Spectral gap of a quantum graph with 13 vertices and 14 wires

The wires are AF, BJ, CD, DE, DH, EF of length 1; AI of length 2; AB, BC, CK, DG, EH, FL, HM of length 4. The Hamiltonian is −d²/dx², with ψ continuous and outgoing slopes that add up to zero at each vertex, so λ₁ = 0. Bound the gap λ₂. How far does it fall when a wire is cut at its midpoint?

Bounds are rounded outwards (lower ones down, upper ones up). Percentages and ratios come from the printed bounds.

Cutting AI, BJ, CK, DG, FL or HM disconnects the graph, so rearrangement compares it only with an interval of the same length 36 (Nicaise): λ₂ ≥ π²/1296 ≥ 0.00761.

From above, take ψ linear on each wire, with A = −7, B = −7, C = 3, D = 4, E = 0, F = −5, G = 7, H = 6, I = −8, J = −7, K = 5, L = −10, M = 12.

wire | ℓ | ∫ψ′² | ∫ψ | ∫ψ²
AB | 4 | 0 | −28 | 196
AF | 1 | 4 | −6 | 109/3
AI | 2 | 1/2 | −15 | 338/3
BC | 4 | 25 | −8 | 148/3
BJ | 1 | 0 | −7 | 49
CD | 1 | 1 | 7/2 | 37/3
CK | 4 | 1 | 16 | 196/3
DE | 1 | 16 | 2 | 16/3
DG | 4 | 9/4 | 22 | 124
DH | 1 | 4 | 5 | 76/3
EF | 1 | 25 | −5/2 | 25/3
EH | 4 | 9 | 12 | 48
FL | 4 | 25/4 | −30 | 700/3
HM | 4 | 9 | 36 | 336
all | 36 | 103 | 0 | 3904/3

Its mean is zero, so λ₂ ≤ 103/(3904/3) = 309/3904 ≤ 0.07915.

On all such functions, ∫ψ′² − 0.078∫ψ² has the diagonal (1.568, 1.266, 1.266, 3.068, 2.094, 2.094, 0.146, 1.266, 0.448, 0.974, 0.146, 0.146, 0.146) and the off-diagonals −1.013 for ℓ = 1, −0.526 for ℓ = 2 and −0.302 for ℓ = 4. Of its pivots 1.57, 1.21, 1.19, 2.21, 1.63, 0.751, 0.081, −0.777, 0.284, 0.267, 0.105, 0.056, 0.0013, one is negative, so these functions' gap exceeds 0.078. The rest of a general ψ vanishes at the vertices, adds its energy without a cross term, and costs at least π²/16. By Cauchy–Schwarz, 1/λ₂ ≤ 1/0.078 + 16/π², so λ₂ ≥ 0.06924. Dividing the wires into equal elements, the same two arguments give:

length | nodes | lower | upper | width/upper | time
1 | 35 | 0.07188 | 0.07241 | 0.73% | 3 ms
1/2 | 71 | 0.07195 | 0.07209 | 0.19% | 6 ms
1/4 | 143 | 0.071970 | 0.072004 | 0.047% | 20 ms
1/8 | 287 | 0.0719752 | 0.0719835 | 0.012% | 60 ms

On a wire of length ℓ, a solution of energy k² is fixed by its end values, which allows an exact count. The number of levels below k² is Σ⌊kℓ/π⌋ plus the number of negative Gaussian pivots of the vertex matrix with diagonal Σ cot kℓ and off-diagonals −1/sin kℓ.

Here every kℓ is below π, so only the pivots count.

k | pivots, A to M | count
0.26828 | 5.86, 4.50, 4.44, 8.25, 6.09, 2.84, 0.299, −2.92, 1.07, 1.01, 0.396, 0.199, 9.8×10⁻⁵ | 1
0.26829 | 5.86, 4.50, 4.44, 8.25, 6.09, 2.83, 0.298, −2.92, 1.07, 1.01, 0.396, 0.199, −0.00011 | 2

The count alone gives 0.0719741 ≤ λ₂ ≤ 0.0719796, and its lower bound is 9.5 times the first one. The elements' best lower bound is sharper, so in all 0.0719752 ≤ λ₂ ≤ 0.0719796.

A cut only removes a constraint, so it cannot raise λ₂. The same count is repeated for each wire that lies on a loop.

cut | trial ψ at its vertices | new λ₂ ≥ | new λ₂ ≤ | change of midpoint
BC | −7, 3 | 0.033200 | 0.033201 | −54%
EH | 0, 6 | 0.062673 | 0.062674 | −13%
EF | 0, −5 | 0.016160 | 0.016161 | −78%
DE | 4, 0 | 0.042824 | 0.042825 | −41%
AF | −7, −5 | 0.023734 | 0.023735 | −67%
DH | 4, 6 | 0.037060 | 0.037061 | −49%
CD | 3, 4 | 0.017440 | 0.017441 | −76%
AB | −7, −7 | 0.039809 | 0.039810 | −45%

Among these, the largest fall is 78%, for EF.